Counting the levels of a sum of two powers

In the continuum in three dimensions, H = −∇² + V(r) (ħ = 1, mass ½), with V(r) = r^(1/3) − 0.2/r. For E = 2.7, 2.5 and 2.2, limit the number N(ℓ) of levels below E with angular momentum ℓ, and the total Σ(2ℓ + 1)N(ℓ).

Limits and their constants are rounded outwards to the digits shown (lower ones down, upper ones up), before being turned into whole counts. The tables' limits and the percentages come from the printed numbers.

In t = ln r, N(ℓ) counts the levels of −d²/dt² − q below −λ², where λ = ℓ + ½ and q = r²(E − V). At E = 2.7, q = 0.2r + 2.7r² − r^(7/3), which peaks at r ≈ 13 and vanishes at 19.9. As q ≤ 61.76 ≤ 8.5², only ℓ ≤ 7 can count (Hardy). Each nodal interval needs its own share of ∫q₊^p dt, where q₊ = max(q, 0) (Bargmann for p = 1, otherwise Glaser–Martin–Grosse–Thirring):
∫q₊ dt ≈ 78.676, times 1/2, gives N ≤ 39.34/λ
∫q₊² dt ≈ 3288.3, times 3/16, gives N ≤ 616.6/λ³
∫q₊⁴ dt ≈ 8673800, times 945/8192, gives N ≤ 1001000/λ⁷
∫√q₊ dt ≈ 15.505, times 2/π, gives N ≤ 9.88, as V is monotonic (Calogero–Cohn)
Solvable wells in t, with y ∝ r^b, give both limits. Morse's c + A(2y − y²) has ⌈(√A − √(λ² − c))/|b| − ½⌉ levels. Pöschl and Teller's c + Ay/(1 + y)² has ⌈(√(A + b²/4) − 2√(λ² − c))/b − ½⌉ levels. A negative count means none. Interval arithmetic proves:
(a) Aimed at ℓ = 0, y = (r/12)^(3/2) allows q ≥ −1.26 + 56(2y − y²), so N ≥ ⌈4.488 − 2√(λ² + 1.26)/3⌉.
(b) Aimed at ℓ = 5, y = (r/11)⁴ allows q ≤ 17.07 + 224y/(1 + y)², so N ≤ ⌈3.275 − √(λ² − 17.07)/2⌉ for λ² > 17.07.
(c) Aimed at ℓ = 0, y = r/12 allows q ≤ 63(2y − y²), so N ≤ ⌈7.438 − λ⌉.
The table has the three integral limits that depend on λ, which are to be rounded down, and the lettered ones, which are to be rounded up. Then come the range that all the limits prove, Calogero and Cohn's included, and the true N from a validated node count.
ℓ | p=1 | p=2 | p=4 | (a) | (b) | (c) | proved | N
0 | 78.7 | 4940 | 129000000 | 3.66 | none | 6.94 | 4–7 | 5
1 | 26.3 | 183 | 58600 | 3.23 | none | 5.94 | 4–6 | 4
2 | 15.8 | 39.5 | 1650 | 2.66 | none | 4.94 | 3–5 | 3
3 | 11.3 | 14.4 | 156 | 2.03 | none | 3.94 | 3–4 | 3
4 | 8.75 | 6.77 | 26.8 | 1.39 | 2.39 | 2.94 | 2–3 | 2
5 | 7.16 | 3.71 | 6.58 | 0.74 | 1.46 | 1.94 | 1–2 | 2
6 | 6.06 | 2.25 | 2.05 | 0.09 | 0.77 | 0.94 | 1 | 1
7 | 5.25 | 1.47 | 0.75 | −0.57 | 0.15 | −0.06 | 0 | 0
The total, 106, is bracketed by 4 + 12 + 15 + 21 + 18 + 11 + 13 = 94 and 7 + 18 + 25 + 28 + 27 + 22 + 13 = 140. For ℓ ≤ 7, Bargmann alone allows 610, and all the integrals 257. Numerically, as λ rises from ½, N drops at λ ≈ 0.68, 2.36, 3.98, 5.55 and 7.10. These have Σλ ≈ 19.67 and Σλ³ ≈ 605.4, which are 50% and 98% of their Lieb–Thirring limits, 39.34 and 616.6.

At E = 2.5, q = 0.2r + 2.5r² − r^(7/3), which peaks at r ≈ 10 and vanishes at 15.9. As q ≤ 36.56 ≤ 6.5², only ℓ ≤ 5 can count. The integrals are about 46.745, 1155.5, 1067900 and 12.020, so N ≤ 23.38/λ, 216.7/λ³, 123200/λ⁷ and 7.66.
(a) Aimed at ℓ = 0, y = (r/10)^(3/2) allows q ≥ −0.63 + 35(2y − y²), so N ≥ ⌈3.444 − 2√(λ² + 0.63)/3⌉.
(b) Aimed at ℓ = 4, y = (r/9.2)⁴ allows q ≤ 13.08 + 104y/(1 + y)², so N ≤ ⌈2.099 − √(λ² − 13.08)/2⌉ for λ² > 13.08.
(c) Aimed at ℓ = 0, y = r/10 allows q ≤ 37(2y − y²), so N ≤ ⌈5.583 − λ⌉.
ℓ | p=1 | p=2 | p=4 | (a) | (b) | (c) | proved | N
0 | 46.8 | 1740 | 15800000 | 2.81 | none | 5.09 | 3–6 | 3
1 | 15.6 | 64.3 | 7220 | 2.31 | none | 4.09 | 3–5 | 3
2 | 9.36 | 13.9 | 202 | 1.69 | none | 3.09 | 2–4 | 2
3 | 6.68 | 5.06 | 19.2 | 1.05 | none | 2.09 | 2–3 | 2
4 | 5.20 | 2.38 | 3.30 | 0.39 | 0.77 | 1.09 | 1 | 1
5 | 4.26 | 1.31 | 0.81 | −0.27 | 0.03 | 0.09 | 0 | 0
The total, 45, is bracketed by 3 + 9 + 10 + 14 + 9 = 45 and 6 + 15 + 20 + 21 + 9 = 71.

At E = 2.2, q = 0.2r + 2.2r² − r^(7/3), which peaks at r ≈ 6.8 and vanishes at 10.9. As q ≤ 15.49 ≤ 4.5², only ℓ ≤ 3 can count. The integrals are about 19.973, 208.65, 34575 and 7.9548, so N ≤ 9.987/λ, 39.13/λ³, 3989/λ⁷ and 5.07.
(a) Aimed at ℓ = 0, y = (r/6.8)^(3/2) allows q ≥ −0.28 + 15(2y − y²), so N ≥ ⌈2.081 − 2√(λ² + 0.28)/3⌉.
(b) Aimed at ℓ = 2, y = (r/6.1)⁴ allows q ≤ 4.71 + 52y/(1 + y)², so N ≤ ⌈1.371 − √(λ² − 4.71)/2⌉ for λ² > 4.71.
(c) Aimed at ℓ = 0, y = (r/5)^(5/2) allows q ≤ 0.22 + 80y/(1 + y)², so N ≤ ⌈3.113 − 4√(λ² − 0.22)/5⌉.
ℓ | p=1 | p=2 | p=4 | (a) | (b) | (c) | proved | N
0 | 19.98 | 314 | 511000 | 1.59 | none | 2.98 | 2–3 | 2
1 | 6.66 | 11.6 | 234 | 1.02 | none | 1.98 | 2 | 2
2 | 3.995 | 2.51 | 6.54 | 0.37 | 0.76 | 1.15 | 1 | 1
3 | 2.86 | 0.92 | 0.62 | −0.28 | −0.001 | 0.34 | 0 | 0
The total, 13, is bracketed by 2 + 6 + 5 = 13 and 3 + 6 + 5 = 14.